Two-mode Dicke model of 2 + 20 qubits

Qubits with Pauli matrices X, Y, Z form groups of N = 2 and 20, and Σₛ sums over group s. They couple to two untruncated modes through q = a + a†, q′ = b + b† and yₛ = ΣₛXᵢ/√Nₛ. In units of a's quantum,
H = a†a + 4b†b + 0.5Σ₁Zᵢ + 0.75Σ₂Zᵢ + 0.6qy₁ + 0.4qy₂ − 0.25q′y₁ + 0.25q′y₂.
Enclose the ground energy E over all spin sectors, and ⟨q²⟩.

Bounds are rounded outwards (lower ones down, upper ones up), and product states' energies are rounded up. Gaps come from the printed numbers.

With |A|² = A†A, a†a = |a − a†|²/4 + q²/4 − 1/2, so the commuting coordinates x = (q, q′, y₁, y₂) have the potential xᵀKx/4, with K = [1, 0, 1.2, 0.8; 0, 4, −0.5, 0.5; 1.2, −0.5, 0, 0; 0.8, 0.5, 0, 0]. The qubits' splittings are Δ = 1, 1.5. If each group were an oscillator (Holstein–Primakoff), the squared frequencies would be the eigenvalues of diag(1, 4, 1, 1.5)(K + diag(0, 0, 1, 1.5)), so z⁴ − 20.25z³ + 68.6z² − 41.4z − 28.95 = 0 and z ≈ −0.401, 1.50, 2.98, 16.2. A negative root means that ⟨X⟩ = 0 is unstable at large N, so there is no estimate. A product state with ⟨X⟩ = 0.911, 0.298, and each mode in its best Gaussian state, gives E ≤ −16.436. Ritz's method on 19488 permutation-symmetric states about ⟨X⟩ = 0 gives E ≤ −16.584, a gain of C ≈ 0.148.

From below, subtract |A|²/4 for one operator A on each mode and each qubit, as if the ground state were a Gaussian in x.
For a: A = (a − a†) + 0.77q − 0.01q′ + 1.07y₁ + 0.4y₂. Its commutator leaves (0.77 − 1)/2 = −0.115.
For b: A = 2(b − b†) − 0.01q + 1.99q′ − 0.21y₁ + 0.19y₂. Its commutator leaves (3.98 − 4)/2 = −0.01.
For a qubit of group 1: A = −icY + 1.59(X − y₁/√2) + (0.43q − 0.04q′ + 1.12y₁ − 0.09y₂)/√2. Its own X has the weight 1.59 + (1.12 − 1.59)/2 = 1.355, so c = 1/1.355 ≈ 0.73801 makes the commutator supply 0.5Z. In the sum over the group, Σ(X − y/√N)² = N − y² and its cross terms cancel, so the group costs 2(c² + 1.59²)/4 ≤ 1.537.
For a qubit of group 2: A = −icY + 1.26(X − y₂/√20) + (0.45q + 0.11q′ − 0.25y₁ + 1.17y₂)/√20. Its own X has the weight 1.26 + (1.17 − 1.26)/20 = 1.2555, so c = 1.5/1.2555 ≈ 1.19474, and the cost is 20(c² + 1.26²)/4 ≤ 15.076.
Let W's rows be the linear forms in x that end each A. What is left of K is
K + diag(0, 0, 1.59², 1.26²) − WᵀW = [0.0196, −0.0047, 0.0049, 0.0061; −0.0047, 0.0261, 0.0009, −0.0064; 0.0049, 0.0009, 0.0222, 0.0052; 0.0061, −0.0064, 0.0052, 0.0145].
That is positive semidefinite, with the nonzero pivots 0.020, 0.025, 0.021, 0.011, so E ≥ −0.115 − 0.01 − 1.537 − 15.076 = −16.738.

With more digits, and with parts of W left out:
restriction | lower bound | gap/C | time
no x in the modes' A (adiabatic) | −18.937 | 16 | 10 ms
W diagonal | −17.952 | 9.2 | 10 ms
no q or q′ in the qubits' A | −16.900 | 2.1 | 10 ms
no y in the modes' A | −16.968 | 2.6 | 10 ms
no restriction | −16.688 | 0.70 | 10 ms

Re-optimized squares give H + 0.05q² ≥ −16.417 and H − 0.05q² ≥ −17.24. Subtracting E ≤ −16.584 and dividing shows 3.34 ≤ ⟨q²⟩ ≤ 13.12 in the ground state, where a's vacuum has 1.

With one thing changed, and C taken afresh in each row:
change | product state's ⟨X⟩ | its energy | oscillator estimate | E | gap/C
mode–qubit couplings × 0.25 | 0, 0 | −16.000000 | −16.017343 | [−16.017219, −16.017179] | 0.0023
× 0.5 | 0, 0 | −16.0000 | −16.0792 | [−16.0760, −16.0749] | 0.015
× 0.75 | 0.368, 0.053 | −16.002 | unstable | [−16.218, −16.204] | 0.069
× 1.5 | 0.993, 0.779 | −20.925 | unstable | [−21.117, −20.983] | 2.3
× 2 | 0.998, 0.928 | −31.258 | unstable | [−31.394, −31.282] | 4.7
each N × 4 | 0.911, 0.298 | −65.747 | unstable | [−65.989, −65.852] | 1.3
each N × 20 | 0.911, 0.298 | −328.735 | unstable | [−328.972, −328.839] | 1.3